Density-matrix conditions for a sawtooth ring of 4 triangles in the Hubbard model

The eight sites have one orbital each, and the 12 bonds are 1–2–3–4, 1–4, 1–5, 1–6, 2–5, 2–7, 3–7, 3–8, 4–6 and 4–8. The Hamiltonian is H = −t Σ hᵢⱼ + U Σ nᵢ↑nᵢ↓, where hᵢⱼ = Σσ (c†ᵢσ cⱼσ + h.c.) hops along a bond. Here t = 1 and U = 6, so energies are in units of t.

We bound E₀, the lowest energy of this finite lattice model with four electrons and any spin, by minimizing ⟨H⟩ under conditions that every two-electron density matrix obeys. The dual solutions are verified in interval arithmetic.

Bounds are rounded outwards (lower ones down, upper ones up). Gaps, gains and their percentages come from the printed numbers.

The one-electron levels are −3.236, −1.414 (twice), 0, 1.236, 1.414 (twice) and 2, so four free electrons leave an open shell, with two in the two orbitals at −1.414. The best determinant found, which breaks spin symmetry with |n↑ − n↓| up to 0.47, gives E₀ ≤ −7.057 and a Lanczos vector of spin 1 over 784 determinants gives E₀ ≤ −7.856, a correlation energy of 0.799.

Averaged over spin rotations and the eight permutations of the sites that preserve H, the one- and two-electron density matrices have 174 distinct entries, which fix ⟨H⟩ and are tied by ⟨Σnᵢ⟩ = 4 and ⟨c†c(Σnᵢ − 4)⟩ = 0. Condition D asks for ⟨A†A⟩ ≥ 0 for every combination A of products cc, which gives blocks of 36 singlet and 28 triplet pairs. Alone, it lets all 6 electron pairs take the ground state of two electrons with the one-body terms divided by 3. That energy is at least −1.9195 for a singlet and −1.5501 for a triplet, so E₀ ≥ 6×(−1.9195) = −11.5170. This puts 3.59 electrons in one orbital.

Q does the same for c†c†, and G for c†c less a constant, with 64 charge and 64 spin operators. T1 and T2 ask for ⟨A†A + AA†⟩ ≥ 0 with A made of ccc or of c†cc, in which three-electron terms cancel; T2 has 512 spin-½ and 224 spin-3/2 operators. Symmetry splits the blocks further.

conditions | largest block | seconds | E₀ ≥ | gap/correlation energy
DQ | 13 | 0.1 | −8.552 | 87%
DG | 18 | 0.2 | −8.086 | 29%
DQG | 18 | 0.3 | −8.043 | 23%
DQG + T1 | 43 | 0.7 | −8.024 | 21%
DQG + T2 terms within a bond | 21 | 0.3 | −8.043 | 23%
DQG + T2 terms on any two sites | 48 | 0.5 | −8.029 | 22%
DQG + T1 + T2 | 132 | 5.2 | −7.899 | 5.4%

The optima found violate the missing conditions by these lowest eigenvalues, for A with a unit vector of coefficients over distinct products of spin orbitals.

optimum | Q (singlet, triplet) | G (charge, spin) | T1 (spin ½, 3/2) | T2 (spin ½, 3/2)
D | −0.88, −0.88 | −0.51, −3.6 | −0.96, −0.96 | −3.6, −3.6
DQ | imposed | −0.086, −0.094 | −0.051, −0.018 | −0.14, −0.13
DG | −0.074, ≥ 0 | imposed | −0.083, ≥ 0 | −0.13, −0.011
DQG | imposed | imposed | −0.014, ≥ 0 | −0.048, −0.016
DQG + T1 | imposed | imposed | imposed | −0.032, −0.014

A most violated T2 operator at the DQG optimum has 0.5%, 42.9% and 56.6% of its weight on one, two and three sites. Of the 0.144 that T1 and T2 gain together, T1 alone brings 13% and T2 within bonds 0%. Taking one block out of DQG lowers its unrounded bound by 1.913 for D's singlets, 0.266 for G's spin block, 0.058 for G's charge block, 0.042 for Q's singlets and 0.022 for D's triplets, and by under 0.001 for Q's triplets. Some of the uncertified optimal moments compare with the symmetry-averaged trial state's as follows.

moment | DQ | DQG | all five | trial state
⟨n₁⟩ | 0.562 | 0.550 | 0.548 | 0.547
⟨n₅⟩ | 0.438 | 0.450 | 0.452 | 0.453
⟨n₁↑n₁↓⟩ | 0.008 | 0.020 | 0.024 | 0.025
⟨n₅↑n₅↓⟩ | 0.001 | 0.004 | 0.007 | 0.007
⟨h₁₂⟩ | 0.655 | 0.625 | 0.631 | 0.628
⟨h₁₅⟩ | 0.771 | 0.767 | 0.764 | 0.766
⟨S₁·S₂⟩ | −0.073 | −0.058 | −0.054 | −0.048
⟨S₁·S₅⟩ | −0.078 | −0.057 | −0.059 | −0.057
natural occupation 1 | 1.964 | 1.903 | 1.895 | 1.883
natural occupation 2 | 0.940 | 0.965 | 0.970 | 0.983
natural occupation 3 | 0.940 | 0.965 | 0.970 | 0.983
natural occupation 4 | 0.036 | 0.046 | 0.042 | 0.037

As U varies, the first three rungs give these lower bounds.

U | best determinant | trial spin | E₀ ≤ | DQ | DG | DQG | last gap/correlation energy
−4 | −12.336 | 0 | −13.166 | −26.265 | −13.254 | −13.254 | 11%
1 | −8.903 | 1 | −8.934 | −9.011 | −8.953 | −8.948 | 45%
2 | −8.512 | 1 | −8.630 | −8.842 | −8.687 | −8.673 | 36%
4 | −7.745 | 1 | −8.171 | −8.654 | −8.319 | −8.289 | 28%
8 | −6.560 | 1 | −7.634 | −8.489 | −7.928 | −7.878 | 23%
16 | −6.064 | 1 | −7.177 | −8.372 | −7.623 | −7.563 | 35%